A local average in the repulsive lattice gas on a two-dimensional net with coordination 4 and 5

The infinite net has sites A, B, C and D in each cell (x,y). The bonds are A–A(0,1), A–B, A–D, A–D(0,−1), B–B(0,1), B–C(−1,0), C–C(0,1), C–D, D–D(0,1) and their translates, where a bare letter means cell 0. Each site holds n = 0 or 1 particles. The Boltzmann weight has a factor (1/6)^(nᵢnⱼ) for each bond and (1/4)^nᵢ for each site. Bound ⟨nᵢ⟩ on site D, averaged over the lattice's symmetries, in any periodic Gibbs state.

Bounds are rounded outwards (lower ones down, upper ones up), and the gaps between them come from the printed numbers.

Averaging over lattice symmetries keeps a state Gibbs. In a Gibbs state any finite set of free sites has Boltzmann probabilities given its boundary (the Dobrushin–Lanford–Ruelle equations), but the boundary's distribution is unknown. So any quantity's average lies between its least and greatest conditional mean, and terms that average to zero by symmetry may be added to it first. The tables give these conditional means, with one boundary state for each distinct row of means, and in each ⟨X⟩ is the wanted average.

Let site 0 = A be free, with the boundary 1 = A(0,1), 2 = A(0,−1), 3 = B, 4 = D, 5 = D(0,−1). Take X = n₀, Y = (n₁ + n₂ + n₄ + n₅)/4, V = (n₀n₄ + n₀n₅)/2 and W = (n₁n₄ + n₂n₅)/2. By symmetry ⟨X⟩ = ⟨Y⟩ and ⟨V⟩ = ⟨W⟩.
boundary | odds 0:1 | X | Y | V | W | X − (1/8)(X − Y) + (1/18)(V − W) | X − (3/11)(X − Y) + (2/15)(V − W)
00000 | 4:1 | 1/5 | 0 | 0 | 0 | 0.175 | 8/55
00001 | 24:1 | 1/25 | 1/4 | 1/50 | 0 | 0.067 | 0.100
00011 | 144:1 | 1/145 | 1/2 | 1/145 | 0 | 0.069 | 0.142
00100 | 24:1 | 1/25 | 0 | 0 | 0 | 7/200 | 0.029
00101 | 144:1 | 1/145 | 1/4 | 1/290 | 0 | 0.037 | 0.074
00111 | 864:1 | 1/865 | 1/2 | 1/865 | 0 | 0.064 | 0.137
01000 | 24:1 | 1/25 | 1/4 | 0 | 0 | 0.066 | 0.097
01001 | 144:1 | 1/145 | 1/2 | 1/290 | 1/2 | 0.041 | 0.075
01010 | 144:1 | 1/145 | 1/2 | 1/290 | 0 | 0.069 | 0.142
01011 | 864:1 | 1/865 | 3/4 | 1/865 | 1/2 | 0.067 | 0.139
01100 | 144:1 | 1/145 | 1/4 | 0 | 0 | 0.037 | 0.073
01101 | 864:1 | 1/865 | 1/2 | 1/1730 | 1/2 | 0.036 | 0.071
01110 | 864:1 | 1/865 | 1/2 | 1/1730 | 0 | 0.064 | 0.137
01111 | 5184:1 | 1/5185 | 3/4 | 1/5185 | 1/2 | 0.066 | 0.138
11000 | 144:1 | 1/145 | 1/2 | 0 | 0 | 0.069 | 0.141
11001 | 864:1 | 1/865 | 3/4 | 1/1730 | 1/2 | 0.067 | 0.139
11011 | 5184:1 | 1/5185 | 1 | 1/5185 | 1 | 0.070 | 0.140
11100 | 864:1 | 1/865 | 1/2 | 0 | 0 | 0.064 | 0.137
11101 | 5184:1 | 1/5185 | 3/4 | 1/10370 | 1/2 | 0.066 | 0.138
11111 | 31104:1 | 1/31105 | 1 | 1/31105 | 1 | 0.069 | 0.139
X − (1/8)(X − Y) + (1/18)(V − W) is least at 00100, so ⟨X⟩ ≥ 7/200. X − (3/11)(X − Y) + (2/15)(V − W) is greatest at 00000, so ⟨X⟩ ≤ 8/55.

Using every such identity gives a linear program for the boundary states' probabilities. Each row below adds one set of free sites, which replaces any that it contains. Gaps are relative to |⟨nᵢ⟩|, which is 0.118 at the last row's midpoint.
region added | unknowns | ⟨nᵢ⟩ ≥ | ⟨nᵢ⟩ ≤ | gap | time
each single site | 32 | 0.111 | 0.144 | 28% | 0.01 s
D(0,−1), A | 48 | 0.112 | 0.132 | 17% | <0.01 s
C(−1,0), B | 60 | 0.112 | 0.131 | 16% | <0.01 s
B, B(0,1) | 96 | 0.113 | 0.125 | 10% | 0.02 s
A, D, A(0,1) | 132 | 0.1140 | 0.1199 | 5.0% | 0.02 s
C(−1,0), B, B(0,1) | 200 | 0.1150 | 0.1199 | 4.2% | 0.05 s
D(0,−1), A, D, A(0,1) | 264 | 0.1171 | 0.1196 | 2.1% | 0.09 s
A, D, A(0,1), D(0,1), A(0,2) | 400 | 0.1177 | 0.1196 | 1.6% | 0.2 s
A, D, A(0,1), B(0,1), D(0,1), A(0,2) | 400 | 0.1181 | 0.1194 | 1.1% | 0.3 s
D(0,−1), A, D, A(0,1), B(0,1), D(0,1), A(0,2) | 1,152 | 0.11821 | 0.11859 | 0.32% | 8 s

In row 8, the range is [0.0214, 0.1979] from one region and its own symmetries alone, [0.1141, 0.1205] with identities between single sites and [0.1175, 0.1196] with those between pairs. The largest shifts, in total variation, that each neighbour alone can cause in a site's distribution sum to as much as 5×4/25 = 0.800, so Dobrushin's criterion proves the Gibbs state unique. With the weight (1/6)^(nᵢnⱼ) changed to w^(nᵢnⱼ), row 8 gives [0.1103, 0.1131] at w = 1/20, [0.1134, 0.1158] at w = 1/10, [0.1232, 0.1246] at w = 1/4 and [0.1342, 0.1349] at w = 2/5.